Size consistency of a 2-RDM bound: 4 electrons in 4 orbitals of triplet propadienone with its C1–H6 bond stretched to 1.85 Å, far from one Cl–O σ bond and one lone pair of dichlorine monoxide with its O–Cl3 bond stretched to 1.95 Å

A. Triplet propadienone (C₃H₂O, SMILES C=C=C=O, with its heavy atoms numbered from the left), with its C1–H6 bond stretched from 1.08 to 1.85 Å. It lies in the xy plane. We keep 4 electrons in 4 localized ROHF/6-31G orbitals of the triplet, and freeze the other 24. Filled in the mean field: 1 = σ(C1–H6). Half filled: 2 = p(C2) − p(O), 3 = pz(C1) − pz(C3). Empty: 4 = σ*(C1–H6).

B. Dichlorine monoxide (Cl₂O, SMILES ClOCl, with its heavy atoms numbered from the left), with its O–Cl3 bond stretched from 1.69 to 1.95 Å. We keep 4 electrons in 3 atom-centred combinations of RHF/cc-pVDZ orbitals, and freeze the other 38. They are 5 = p(O→Cl3), 6 = p(Cl3→O), 7 = pz(O).

H = Σ h_pq E_pq + ½ Σ (pq|rs)(E_pq E_rs − δ_qr E_ps), where E_pq = a_p†a_q + b_p†b_q, and a and b annihilate up and down electrons. Our bounds are for this finite model, defined by these rounded integrals, with h_pq = h_qp, (pq|rs) = (qp|rs) = (rs|pq) and all others zero. All energies are in millihartree.
h11 = −1513, h22 = −1146, h33 = −1253, h44 = −1199, h55 = −2571, h66 = −1543, h77 = −2448, h12 = −22, h14 = −155, h24 = −33, h56 = −186
(11|11) = 461, (11|22) = 257, (11|33) = 338, (11|44) = 473, (22|22) = 385, (22|33) = 281, (22|44) = 261, (33|33) = 418, (33|44) = 355, (44|44) = 517, (55|55) = 850, (55|66) = 350, (55|77) = 731, (66|66) = 566, (66|77) = 303, (77|77) = 800
(12|12) = 45, (13|13) = 20, (14|14) = 144, (23|23) = 3, (24|24) = 41, (34|34) = 18, (56|56) = 11, (57|57) = 47, (67|67) = 2
(11|12) = −46, (11|14) = 32, (11|24) = 41, (22|12) = 52, (22|14) = 8, (22|24) = −47, (33|12) = 16, (33|14) = 103, (33|24) = −16, (44|12) = −51, (44|14) = 29, (44|24) = 50, (55|56) = −2, (66|56) = 18, (77|56) = −9
(12|14) = 33, (12|24) = −40, (13|34) = 18, (14|24) = −38

A and B are so far apart that they don't interact, but we treat them as one system, so N = 8. Does the error of a lower bound add over the two, and how cheaply can we bound the energy E of the lowest singlet to within 0.2, using no density matrix that covers a whole molecule? The variational 2-RDM (two-electron reduced density matrix) lower bound, or bootstrap, is a semidefinite program. Its unknowns are the one- and two-body moments (expectation values), and it minimizes ⟨H⟩ under conditions that the true state meets. The moments that it finds, the minimizer, need not be those of any state. They can be taken real, and averaged over spin rotations, the changes of orbitals' signs that leave H unchanged and a common phase of A's orbitals. We start with the sum rules ⟨N⟩ = 8, ⟨E_pq N⟩ = 8⟨E_pq⟩ and ⟨S²⟩ = 0, and with ⟨O†O⟩ ≥ 0 for every O that removes two electrons (the P condition), adds two (Q) or moves one (G). At each step we try further conditions, going on to larger ones, up to a limit, if none gains much. We shortlist them by their results, and from that list keep the cheapest that meets the target, or else the cheapest that gains at least nine tenths as much as the best.

For orbital 1, say, α1 = a1†a1, β1 = b1†b1, α1′ = 1 − α1, n1 = E11, m1 = 2 − n1, q1 = n1 − 1, S1 is its spin, and s1 projects on single occupation. A configuration lists the number of electrons in each orbital. The upper bound comes from a trial state, here the lowest singlet eigenvector, at −9694.705. Its main configurations, with their weights rounded down, are 2110112 61.8%, 2110202 18.1%, 2110022 8.9%, 1111112 4.0%, 0112112 2.6%, 1111202 1.2%. Numbers are computed in floating point unless they are called proved. Proved bounds are rounded outwards. Unproved energies and gains can be off by 1 in their last digit, as we round them so that they add up. Working uses the printed numbers, an expectation value given without working uses the unrounded moments, and a 0 may be a small number rounded.

The best way to share the electrons is A with 4 electrons and spin 0, at −3606.814, and B with 4 electrons and spin 0, at −6087.891. On each alone, P, Q and G leave gaps of 6.520 and 0.000, which add up to 6.520. H has no terms that link A and B, so equally good minimizers can differ in the moments that do, and a difference or violation there may cost no energy.

Step 1. P, Q and G give −9702.082, which leaves a gap of 7.377. We show a few of the moments, rounded, in units of 10⁻⁴. We mostly pick ones that differ a lot from the trial state's, or that a test below depends on.
moment | meaning | trial state | minimizer
q2 | excess electrons in orbital 2 | 2 | 3394
q3 | excess electrons in orbital 3 | 0 | −3785
s3 | orbital 3 singly occupied | 10000 | 6069
m1n4 | holes in σ(C1–H6) of A times electrons in σ*(C1–H6) of A | 2224 | 2606
q3n4 | excess electrons in orbital 3 times electrons in σ*(C1–H6) of A | 0 | −290
E42 | an electron from orbital 2 to σ*(C1–H6) of A | 999 | 1654
E21² | a pair from σ(C1–H6) of A to orbital 2 | 57 | 266
Against the trial state, the minimizer changes the terms of H that move no electrons by +12.46. Among the others, it saves most on moving an electron from orbital 2 to σ*(C1–H6) of A (−9.41), then a pair from σ(C1–H6) of A to σ*(C1–H6) of A (−5.63), then a pair from orbital 2 to σ*(C1–H6) of A (−5.47).

From the trial state to the minimizer, A's mean number of electrons goes 4.0000 → 3.9959, its variance 0.0000 → 0.0007 and its squared spin 0.0000 → 0.0090. A's energy changes by −7.1454, and B's by −0.2313.

To find the numbered tests, we scan thousands of simple inequalities at the minimizer, and pick a few that it breaks, favouring short ones with a large estimated gain. For contrast, we sometimes add one that it meets.

(1) An orbital that is empty or doubly occupied acts as a spin ½ (Anderson's pseudospin), which adding a pair flips. W = ¼[(n1 − 1)(n2 − 1) + (E12² + E21²)] is a product of the pseudospins of σ(C1–H6) of A and orbital 2. It is ¼ or −¾ if neither is singly occupied, and otherwise 0. So W ≤ ¼(1 − s2).
⟨¼(1 − s2) − W⟩ = ⟨¼ − ¼ q2 − ¼ s2 + ¼ m1q2 − ½ E21²⟩ = 2500 − ¼(3394) − ¼(6486) + ¼(−324) − ½(266) = −184, which is impossible. The trial state gives 16.6.

(2) X = α3 + α4 + β4 − α1′ − β1′ takes integer values, so X(X − 1) ≥ 0.
⟨½X(X − 1)⟩ = ⟨α1′ + β1′ + α1′β1′ − α1′α3 − β1′α3 − α1′α4 − β1′α4 − α1′β4 − β1′β4 + α3α4 + α3β4 + α4β4⟩ = 685 + 685 + 562 − 415 − 339 − 664 − 639 − 639 − 664 + 333 + 382 + 636 = −77, which is impossible. The trial state gives 61. Mixing in 77/138 ≈ 56% of the trial state would repair it, so alone it can close at most that much of the gap.

(3) Let T = S2 + S4 + S7, the spin of orbital 2, σ*(C1–H6) of A and pz(O) of B, and X = s2 − s4 − s7. If just 2 is singly occupied, X = 1 and a spin is left over, so T² ≥ ¾. Otherwise X ≤ 0. So T² ≥ ¾X.
⟨T² − ¾X⟩ = ⟨(3/2) s4 + (3/2) s7 + 2 S2·S4 + 2 S2·S7 + 2 S4·S7⟩ = (3/2)(447) + (3/2)(28) + 2(−301) + 2(−14) + 2(11) = 104.5, so it holds. The trial state gives 386.

Erdahl's T1 condition is ⟨O†O + OO†⟩ ≥ 0 for any sum O of products of three annihilators. The three-body terms cancel. T2 is like T1, but for products of a creator followed by two annihilators. Braces limit O to some orbitals. Three sets in braces give the orbitals for each of O's three factors. Doublet or quartet limits O to that spin. We can ask that a few orbitals have a positive reduced density matrix, with only the electron numbers and spins that the other orbitals can complete. Its higher moments are new unknowns, shared with any other condition on those orbitals.
A condition's cost is its number of Lagrange multipliers: one for an equation or inequality, and r(r + 1)/2 for each spin block with r rows, which makes 3724 for P, Q and G. Its least eigenvalue is that of its matrix at the current minimizer, in the moments' units, with a row for each distinct product of operators. Its gain is the rise in the bound when we add it and solve again. A density matrix has a row for each allowed state. Higher moments are chosen to make the least eigenvalue as large as possible, even where kept conditions share them.
We usually include T1 or T2 on one whole molecule, drawn at random. To search for good orbitals for another condition, we estimate the gains of many choices, solve with up to three of the most promising, and list the best. Other candidates may just take the orbitals of a numbered test. In all we solve with 14 conditions, and list 9.
condition | cost | least eigenvalue | gain
(2) alone | 1 | – | 0.420
(1) alone | 1 | – | 0.880
T1 on {5,6,7} | 37 | −11 | 0.213
(1) for every choice of orbitals | 42 | – | 0.880
quartet T2 on {1,2,4} | 45 | −209 | 4.550
density matrix of {1,2,4} | 105 | −39 | 6.885
quartet T2 on {1,2,4}†{1,3,4}{2,3,4} | 171 | −273 | 6.354
T2 on {1,4}†{1,2,4}{1,2,4} | 192 | −339 | 3.847
T1 on {1,2,3,4} | 220 | −346 | 6.922
We keep the density matrix of {1,2,4}, and the gap falls to 0.492.

Step 2.
moment | meaning | trial state | minimizer
S1·S3 | spin correlation of σ(C1–H6) of A and orbital 3 | −341 | −271
S2·S3 | spin correlation of orbital 2 and orbital 3 | −6819 | −6942
S2·S5 | spin correlation of orbital 2 and p(O→Cl3) of B | 0 | 33
S2·S6 | spin correlation of orbital 2 and p(Cl3→O) of B | 0 | 40
E41² | a pair from σ(C1–H6) of A to σ*(C1–H6) of A | −3710 | −3800

A's mean number of electrons goes 4.0000 → 3.9995, its variance 0.0000 → 0.0001 and its squared spin 0.0000 → 0.0017. A's energy changes by −0.469, and B's by −0.023.

(4) X = β2 + α5 + α6 − β5 − β6 takes integer values, so X(X − 1) ≥ 0.
⟨½X(X − 1)⟩ = ⟨β5 + β6 + β2α5 − β2β5 + β2α6 − β2β6 − α5β5 + α5α6 − β5α6 − α5β6 + β5β6 − α6β6⟩ = 5524 + 4488 + 2750 − 2772 + 2231 − 2257 − 2051 + 12 − 3482 − 3482 + 12 − 1012 = −39, which is impossible. The trial state gives 0.

(5) This tests the amplitude for moving an electron from σ(C1–H6) of A to σ*(C1–H6) of A with the T1 operators u = a2a3a4 and v = a1a2a3, writing (u,v) for ⟨u†v + vu†⟩.
(u,u) = ⟨α2α3α4 + α2′α3′α4′⟩ = ⟨1 − α2 − α3 − α4 + α2α3 + α2α4 + α3α4⟩ = 10000 − 5000 − 4998 − 729 + 186 + 260 + 266 = −15, which is already impossible
(v,v) = ⟨α1α2α3 + α1′α2′α3′⟩ = ⟨α1′ − α1′α2 − α1′α3 + α2α3⟩ = 730 − 471 − 450 + 186 = −5, which is already impossible
(u,v) = ⟨−a4†a1 + a4†a1α2 + a4†a1α3⟩ = −(−5) + (−562) + 570 = 13
For O = 3u − 2v, (O,O) = 9(−15) + 4(−5) − 12(13) = −311, which is impossible. The trial state gives 0.

T2′ extends T2 by letting each of its two squares add its own single annihilators, on any of the same orbitals, to O.
We solve with 16 conditions, and list 9.
condition | cost | least eigenvalue | gain
(4) alone | 1 | – | 0.054
(5) with any coefficients | 3 | −24 | 0.399
T1 on {3}{1,4}{1,2,4} | 42 | −78 | 0.482
density matrix of {1,3,4} | 105 | −4.4 | 0.466
(4) for every choice of orbitals | 105 | – | 0.054
quartet T2 on {1,3,4}†{1,3,4}{2,3,4} | 171 | −84 | 0.469
T1 on {1,2,3,4} | 220 | −78 | 0.483
T2′ on {1,4}†{2,3}{3,4} | 274 | −24 | 0.359
quartet T2 on {1,2,3,4} | 300 | −90 | 0.474
We keep (5) with any coefficients, and the gap falls to 0.093.

In place of our additions, the density matrices of {1,2,3,4} and {5,6,7} would treat each molecule exactly, cost 1007 and leave 0.000. Since H conserves A's number of electrons, we could also fix it with further sum rules, and take the least of the bounds for all possible numbers. For those nearest the trial state's, P, Q and G alone then give −9341.976 for 3, −9701.606 for 4 and −9186.239 for 5.

Our two additions cost 108, and meet the target. Leaving out each addition in turn would lose 7.284 and 0.399. For comparison, P, Q and G would leave 0.269 with all of T1 at a cost of 6958, or 0.000 with all of T2′ at a cost of 74781.

For the conditions that we kept, the Lagrange multipliers write H as a constant plus terms with nonnegative expectation values (a sum-of-squares certificate, too long to print). Rounding them and the trial state, checking in exact arithmetic and rounding the result outwards proves −9694.798 ≤ E ≤ −9694.705.
Evaluating the certificate in the trial state shows where the remaining gap is, rounded so as to add up: 0.022 in P, 0.002 in Q, 0.068 in G and 0.001 in the density matrix of {1,2,4}. The other condition has under 0.001.